The spin of six strongly repelling electrons on a seven-site cluster with eight bonds

The seven sites have one orbital each, and the eight bonds are 1–2–3–4–5–6, 1–6, 1–7 and 4–7. The Hamiltonian is H = −t Σ hᵢⱼ + U Σ nᵢ↑nᵢ↓, where hᵢⱼ = Σσ (c†ᵢσ cⱼσ + h.c.) hops along a bond. Here t = 1, so energies are in units of t.

This finite Hubbard model holds six electrons, and E(S) is its lowest energy with total spin S. Which spin does the ground state have at large U, and from which U on can that be proved?

Each U that suffices for the proof is rounded up, as are bounds marked ≤. Ratios come from the printed numbers.

The one-electron levels are −2.3429, −1 (twice), −0.4707, 1, 1.8136 and 2. The fully polarized state fills the lowest six, for an energy of −2.0000 at any U. There is one hole, and the product of the matrix elements −t is negative around the loop through sites 1, 2, 3, 4 and 7, so Nagaoka's sign condition fails. Let T be the hopping, P project on states with no doubly occupied site, and Q = 1 − P. At U = ∞ only PTP is left.

S | multiplets in P | in Q | lowest of T | lowest of PTP
0 | 35 | 455 | −8.6858 | −2.3429
1 | 63 | 525 | −8.1565 | −2.3077
2 | 35 | 105 | −6.1565 | −2.2917
3 | 7 | 0 | −2.0000 | −2.0000

The singlet wins at U = ∞, and since that state feels no repulsion, its energy E* ≈ −2.3429 is an upper bound at every U. For another spin, let γ be the height of PTP above E*, and κ the depth of T below E*, so that Q(H − E*)Q ≥ U − κ. With B = QTP, the Schur complement shows that this spin lies above E* once U > κ + ‖B(PTP − E*)⁻¹B†‖, and more crudely once U > κ + ‖B‖²/γ. For S = 1 the crude value is about 5.8136 + 17.076/0.0352. Keeping all of QHQ gives the exact U at which the spin passes E*. Each value is rounded up and verified (0.2 s in all), and covers every larger U. S = 3 has no states in Q, and stays above E*.

S | κ | γ | ‖B‖² | U that suffices: crude | with the resolvent | with all of QHQ
1 | 5.8136 | 0.0352 | 17.076 | 491 | 344 | 338
2 | 3.8136 | 0.0512 | 10.222 | 204 | 163 | 159

So the ground state is a singlet for every U ≥ 338. The crude test asks for 1.45 times that, and the resolvent for 1.02 times. The singlet's own energy is lower at finite U, and an upper bound found at one U holds for all smaller U. Using it in place of E* extends the proof a step at a time.

from U | E(0) ≤ | first other spin to reach it | proved down to U
338 | −2.3769 | 1 | 178
178 | −2.4077 | 1 | 126
126 | −2.4348 | 1 | 101
101 | −2.4578 | 1 | 85.7
85.7 | −2.4786 | 1 | 75.8
75.8 | −2.4966 | 1 | 69
69 | −2.5120 | 1 | 64
64 | −2.5255 | 1 | 60.2

Together these prove S = 0 for all U ≥ 60.2, where we stop. Uncertified values of E(S) − E*, for the spins that depend on U, are:

U | S = 0 | S = 1 | S = 2
10 | −1.200 | −1.309 | −0.834
20 | −0.597 | −0.646 | −0.389
50 | −0.235 | −0.229 | −0.118
100 | −0.116 | −0.092 | −0.031
200 | −0.058 | −0.026 | 0.011
500 | −0.023 | 0.012 | 0.035
1000 | −0.011 | 0.024 | 0.043

Other electron numbers N < 7 go the same way.

N | E* | other S | κ | γ | ‖B‖² | U with the resolvent | with all of QHQ
2 | −4.0511 (S = 0) | 1 | −0.7082 | 0.7082 | 0.00 | 0 | 0
3 | −4.6330 (S = 1/2) | 3/2 | −0.2901 | 0.2901 | 0.00 | 0 | 0
4 | −4.8136 (S = 2) | 0 | 1.8722 | 0.4744 | 17.03 | 14.2 | 10.1
4 | the same | 1 | 1.8722 | 0.1180 | 10.59 | 43.3 | 39.4
5 | −3.9382 (S = 1/2) | 3/2 | 3.2183 | 0.0123 | 10.67 | 668 | 664
5 | the same | 5/2 | −0.1246 | 0.1246 | 0.00 | 0 | 0